Is there a bond in the 2pπ state of LiH³⁺?

An electron in ℝ³ has H = −½Δ − 3/r_A − 1/r_B in atomic units, with A and B fixed R apart. In ξ = (r_A+r_B)/R and η = (r_B−r_A)/R, the level that becomes 2p in the united atom, 2pπ, has axial angular momentum m = 1, no node in ξ and no node in η. With its energy E(R), does W = E + 3/R have a well, or dip under its limit at infinite R?

Bounds are rounded outwards (lower ones down, upper ones up), with R²E rounded down, distances after "good to" up and chords' coefficients to the nearest. The percentage and the limit on t come from the printed numbers, and are rounded down.

At large R, 2pπ becomes A's n = 2 parabolic state with n₁ = 0, n₂ = 0, at −9/8. There W ≈ −9/8 + 2/R + 2/(3R³) (uncertified), which repels at long range through the charges 1 and 2 of the fragments.

With E = −2p²/R², 2r_Ar_B(H−E) is the sum of X = −∂(ξ²−1)∂ + 1/(ξ²−1) + p²(ξ²−1) − 4Rξ on ξ > 1 and Y = −∂(1−η²)∂ + 1/(1−η²) + p²(1−η²) − 2Rη on |η| < 1. X's lowest eigenvalue α and Y's lowest β grow with p and cancel at the level, so 2pπ lies above a trial energy exactly when α + β > 0 there. On Laguerre and Legendre series, X and Y are diagonal plus a sum of squares. Dropping the squares beyond a cut gives exact floors under α and β, and zeroing the coefficients beyond it gives ceilings. At R = 15, cuts at N Laguerre and L Legendre terms give:
N | L | W ≥ | W ≤ | above −9/8?
2 | 2 | −3.865 | −0.372 | undecided
2 | 4 | −2.968 | −0.687 | undecided
2 | 6 | −1.900 | −0.894 | undecided
2 | 8 | −1.149 | −0.974 | undecided
2 | 10 | −1.002 | −0.990 | yes
2 | 12 | −0.992 | −0.991 | yes

By the virial theorem the product RE falls as R grows, with slope −⟨−½Δ⟩. So a floor under E at R keeps W ≥ −9/8 inwards as far as (RE + 3)/(−9/8). From R = 20:
E(20) ≥ −1.18, so RW ≥ 20×(−1.18) + 3 = −20.6, good to 18.4.
E(18.4) ≥ −1.18, so RW ≥ 18.4×(−1.18) + 3 = −18.712, good to 16.7.
E(16.7) ≥ −1.19, so RW ≥ 16.7×(−1.19) + 3 = −16.873, good to 15.
E(15) ≥ −1.2, so RW ≥ 15×(−1.2) + 3 = −15, good to 13.4.
E(13.4) ≥ −1.2, so RW ≥ 13.4×(−1.2) + 3 = −13.08, good to 11.7.
E(11.7) ≥ −1.22, so RW ≥ 11.7×(−1.22) + 3 = −11.274, good to 10.1.
E(10.1) ≥ −1.23, so RW ≥ 10.1×(−1.23) + 3 = −9.423, good to 8.4.
E(8.4) ≥ −1.25, so RW ≥ 8.4×(−1.25) + 3 = −7.5, good to 6.7.
E(6.7) ≥ −1.28, so RW ≥ 6.7×(−1.28) + 3 = −5.576, good to 5.
E(5) ≥ −1.33, so RW ≥ 5×(−1.33) + 3 = −3.65, good to 3.3.
E(3.3) ≥ −1.42, so RW ≥ 3.3×(−1.42) + 3 = −1.686, good to 1.5.
E(1.5) ≥ −1.67, so RW ≥ 1.5×(−1.67) + 3 = 0.495, which isn't negative.
These 12 steps (0.1 s) prove W ≥ −9/8 for all R ≤ 20. They exclude neither a well above −9/8 nor one beyond 20. The 2/R alone would allow steps of 2/(9/8) ≈ 1.78; the first is 1.6, and the shortest but the last 1.6.

As the lowest level of its symmetry, 2pπ also has a concave R²E, since in lengths scaled by R it is the minimum of expectation values that are linear in R. So its chords are floors, and 5 of them (with coefficients shown rounded) do the same work:
0 to 1: R²E from 0 to −1.79, so W ≥ 1.21/R ≥ 1.2100
1 to 2: R²E from −1.79 to −6.28, so W ≥ 2.7/R² − 1.49/R ≥ −0.0700
2 to 5: R²E from −6.28 to −33.03, so W ≥ 11.5533/R² − 5.91667/R ≥ −0.7576
5 to 10: R²E from −33.03 to −122.45, so W ≥ 56.39/R² − 14.884/R ≥ −0.9822
10 to 20: R²E from −122.45 to −469.97, so W ≥ 225.07/R² − 31.752/R ≥ −1.1199

At R = 15, E ≤ −1.1914 lies at least 0.0664 under −9/8, which is at least 33.2% of the repulsion 3/15. Multiplying both charges by t and dividing R by t multiplies E by t² and the repulsion by t³, so 2pπ would dip under its limit for t < 0.332.